Building Bazley's bound for ¹A₁, ³A₁ and ³B₂ in HeH₃³⁺ (square, R = 1.5 bohr)

Two electrons move in the continuum around fixed nuclei: He, H(1), H(2) and H(3) go round a square of side R, where R = 1.5. In atomic units Ĥ = h₁ + h₂ + 1/r₁₂, with h = −∇²/2 − 2/r_He − 1/r_H(1) − 1/r_H(2) − 1/r_H(3). Energies omit the nuclear repulsion, 2·1/1.5 + 2·2/1.5 + 1/2.121 + 2/2.121 ≈ 5.414. The point group is C2v, with He at (0, 0, 0.85), H(1) at (0, 1.06, −0.21), H(2) at (0, 0, −1.27) and H(3) at (0, −1.06, −0.21). In each of the sectors ¹A₁ (totally symmetric), ³A₁ and ³B₂ (transforming like y), the levels are E₀ ≤ E₁ ≤ …, with each multiplet counted once. Which configurations carry the lower bound on E₀?

Bounds are rounded outwards (lower ones down, upper ones up). Gaps and percentages come from the printed numbers.

The states of h below −0.59 are counted by the eigenvalues above 1 of its Birman–Schwinger kernel. Expanding that in 2024 Sturmians, with a bound on the rest, shows that eigenvalue number 30 is at most 0.963, so there are only 29: 12×a₁ + 7×b₂ + 7×b₁ + 3×a₂. Gaussian orbitals |i⟩ approximate those, and 5×a₁ + 3×b₂ + 2×b₁ + a₂ more, marked °, allow for correlation. Bounds on their residuals prove h ≥ Σ eᵢ|i⟩⟨i| − 0.59(1 − P), where P projects on all 40. These are the main ones used below, with their radius about the centre of charge, their mean inverse distance from each kind of centre (which shows where they sit) and their e:

orbital | √⟨r²⟩ | ⟨1/r_He⟩ | ⟨1/r_H(1)⟩ | ⟨1/r_H(2)⟩ | e
1a₁ | 1.08 | 1.84 | 0.76 | 0.56 | −3.907
2a₁ | 1.42 | 0.91 | 0.78 | 1.06 | −2.757
1b₂ | 1.54 | 0.68 | 0.97 | 0.59 | −2.431
3a₁ | 2.0 | 0.64 | 0.69 | 0.87 | −1.696
4a₁ | 2.4 | 0.62 | 0.47 | 0.43 | −1.606
2b₂ | 2.3 | 0.56 | 0.53 | 0.49 | −1.401
6a₁ | 3.0 | 0.43 | 0.39 | 0.45 | −1.218
3b₂ | 3.3 | 0.37 | 0.43 | 0.35 | −1.145
7a₁ | 4.5 | 0.34 | 0.29 | 0.26 | −0.877
7b₂ | 5.8 | 0.23 | 0.25 | 0.22 | −0.672
13a₁° | 3.0 | 0.79 | 0.56 | 0.50 | −0.460
10b₂° | 3.1 | 0.63 | 0.74 | 0.49 | −0.155

Without repulsion a configuration has its bare energy, the sum of its e. A state with an electron outside P is only known to lie above −3.907 − 0.59 = −4.497, a ceiling on every bound from these orbitals. Bazley's projection restores part of the repulsion: by Cauchy–Schwarz, 1/r₁₂ is at least the operator that is (Q r₁₂ Q)⁻¹ on a set Q of configurations and 0 elsewhere, so that replacement lowers every level. A bound is set either by an eigenvalue of the matrix inside Q or by something left outside. Q starts from the lowest configuration. Each later step adds the lowest one outside if that holds the bound down, and otherwise the one that gains most at that step. The first few give a certificate: with their bare energies D on a diagonal and a rounded matrix M ≥ Q r₁₂ Q, completing squares in D + M⁻¹ − x leaves as many negative ones as there are eigenvalues below x. That is done with the exact M⁻¹ and shown rounded, without terms under 0.0005, and rounding M and x can leave it a little below the table's row for the same configurations. The conclusions use each table's last row, and not these short certificates.

¹A₁ has 17·18/2 (a₁⊗a₁) + 10·11/2 (b₂⊗b₂) + 9·10/2 (b₁⊗b₁) + 4·5/2 (a₂⊗a₂) = 263 configurations. From above, 256 correlated Gaussians give −6.7986, which leaves 1.0154 to recover from bare (1a₁)².

added to Q | its bare energy | bound set by | E₀ ≥ | recovered
(1a₁)² | −3.907 − 3.907 = −7.814 | Q's matrix | −6.957 | 84.4%
1a₁ 4a₁ | −3.907 − 1.606 = −5.513 | Q's matrix | −6.939 | 86.2%
1a₁ 2a₁ | −3.907 − 2.757 = −6.664 | Q's matrix | −6.929 | 87.2%
(2a₁)² | −2.757 − 2.757 = −5.514 | Q's matrix | −6.921 | 87.9%
(1b₂)² | −2.431 − 2.431 = −4.862 | Q's matrix | −6.915 | 88.5%
1a₁ 13a₁° | −3.907 − 0.460 = −4.367 | Q's matrix | −6.910 | 89.0%
1a₁ 7a₁ | −3.907 − 0.877 = −4.784 | Q's matrix | −6.903 | 89.7%
all 263 |  | Q's matrix | −6.844 | 95.5%

For the first three, with x = −6.93:

rows of M | rows of M⁻¹, to four decimals | diagonal of D + M⁻¹ − x
1.167  −0.265  −0.285 | 0.9137  0.0896  0.1492 | 0.0297
−0.265  2.267  0.262 | 0.0896  0.4585  −0.0596 | 1.8755
−0.285  0.262  1.588 | 0.1492  −0.0596  0.6663 | 0.9323

The quadratic form is about 1.875(v₂ + 0.048v₁ − 0.032v₃)² + 0.930(v₃ + 0.163v₁)² + 0.0005v₁². Outside Q nothing is below 1a₁ 3a₁ at −5.603, so E₀ ≥ −6.93, against the table's −6.929.

³A₁ has 17·16/2 (a₁⊗a₁) + 10·9/2 (b₂⊗b₂) + 9·8/2 (b₁⊗b₁) + 4·3/2 (a₂⊗a₂) = 223 configurations. From above, 256 correlated Gaussians give −6.1015, which leaves 0.5625 to recover from bare 1a₁ 2a₁.

added to Q | its bare energy | bound set by | E₀ ≥ | recovered
1a₁ 2a₁ | −3.907 − 2.757 = −6.664 | Q's matrix | −6.152 | 91.0%
2a₁ 4a₁ | −2.757 − 1.606 = −4.363 | Q's matrix | −6.144 | 92.4%
1a₁ 3a₁ | −3.907 − 1.696 = −5.603 | Q's matrix | −6.141 | 93.0%
1a₁ 6a₁ | −3.907 − 1.218 = −5.125 | Q's matrix | −6.138 | 93.5%
2a₁ 13a₁° | −2.757 − 0.460 = −3.217 | Q's matrix | −6.136 | 93.9%
2a₁ 7a₁ | −2.757 − 0.877 = −3.634 | Q's matrix | −6.133 | 94.4%
1a₁ 4a₁ | −3.907 − 1.606 = −5.513 | Q's matrix | −6.131 | 94.8%
all 223 |  | Q's matrix | −6.108 | 98.8%

For the first three, with x = −6.142:

rows of M | rows of M⁻¹, to four decimals | diagonal of D + M⁻¹ − x
1.953  −0.328  −0.216 | 0.5275  0.0600  0.0486 | 0.0055
−0.328  2.805  0.096 | 0.0600  0.3639  −0.0099 | 2.1429
−0.216  0.096  2.225 | 0.0486  −0.0099  0.4546 | 0.9936

The quadratic form is about 2.143(v₂ + 0.028v₁ − 0.005v₃)² + 0.994(v₃ + 0.049v₁)² + 0.0014v₁². Outside Q nothing is below 1a₁ 4a₁ at −5.513, so E₀ ≥ −6.142, against the table's −6.141.

³B₂ has 17·10 (a₁⊗b₂) + 9·4 (b₁⊗a₂) = 206 configurations. From above, 256 correlated Gaussians give −5.7579, which leaves 0.5801 to recover from bare 1a₁ 1b₂.

added to Q | its bare energy | bound set by | E₀ ≥ | recovered
1a₁ 1b₂ | −3.907 − 2.431 = −6.338 | Q's matrix | −5.814 | 90.3%
1b₂ 4a₁ | −2.431 − 1.606 = −4.037 | Q's matrix | −5.807 | 91.5%
1a₁ 3b₂ | −3.907 − 1.145 = −5.052 | Q's matrix | −5.800 | 92.7%
1a₁ 10b₂° | −3.907 − 0.155 = −4.062 | Q's matrix | −5.797 | 93.3%
1a₁ 7b₂ | −3.907 − 0.672 = −4.579 | Q's matrix | −5.793 | 93.9%
2a₁ 2b₂ | −2.757 − 1.401 = −4.158 | Q's matrix | −5.791 | 94.3%
1b₂ 3a₁ | −2.431 − 1.696 = −4.127 | Q's matrix | −5.788 | 94.8%
all 206 |  | Q's matrix | −5.766 | 98.6%

For the first three, with x = −5.801:

rows of M | rows of M⁻¹, to four decimals | diagonal of D + M⁻¹ − x
1.906  −0.287  −0.336 | 0.5419  0.0530  0.0525 | 0.0049
−0.287  2.779  0.155 | 0.0530  0.3660  −0.0118 | 2.1300
−0.336  0.155  3.310 | 0.0525  −0.0118  0.3080 | 1.0570

The quadratic form is about 2.130(v₂ + 0.025v₁ − 0.006v₃)² + 1.057(v₃ + 0.050v₁)² + 0.0009v₁². Outside Q nothing is below 1a₁ 2b₂ at −5.308, so E₀ ≥ −5.801, against the table's −5.800.

Taking out of the full Q every configuration with an orbital of one symmetry lowers the bounds by:

orbitals | ¹A₁ | ³A₁ | ³B₂
a₁ | 0.970 (to bare (1a₁)²) | 0.556 (to bare 1a₁ 2a₁) | 0.572 (to bare 1a₁ 1b₂)
b₂ | 0.016 | 0.004 | 0.572 (to bare 1a₁ 1b₂)
b₁ | 0.012 | 0.002 | 0.003
a₂ | under 0.001 | under 0.001 | 0.003

The full bounds took 35 s. In the vector that attains each (uncertified), the slack comes from the projected repulsion and from replacing h by e. Those two parts reach from the unrounded bound up to that vector's own true energy, and so need not add up to the gap to the Gaussians' upper bound. That gap is also given relative to the ionization energy (the ion's ground energy, from a separate trial function, less this level's upper bound: −3.906 + 6.798 = 2.892 for ¹A₁, −3.906 + 6.101 = 2.195 for ³A₁, −3.906 + 5.757 = 1.851 for ³B₂).

sector | leading weights | true − projected repulsion | ⟨h₁ + h₂⟩ − bare | gap
¹A₁ | (1a₁)² 0.942, 1a₁ 2a₁ 0.041, 1a₁ 4a₁ 0.0062 | 0.9281 − 0.8780 = 0.0501 | 0.0036 | 0.0454 (1.6%)
³A₁ | 1a₁ 2a₁ 0.989, 1a₁ 3a₁ 0.0033, 1a₁ 4a₁ 0.0019 | 0.5427 − 0.5380 = 0.0047 | 0.0024 | 0.0065 (0.30%)
³B₂ | 1a₁ 1b₂ 0.988, 1a₁ 3b₂ 0.0049, 1a₁ 2b₂ 0.0018 | 0.5576 − 0.5521 = 0.0055 | 0.0031 | 0.0081 (0.44%)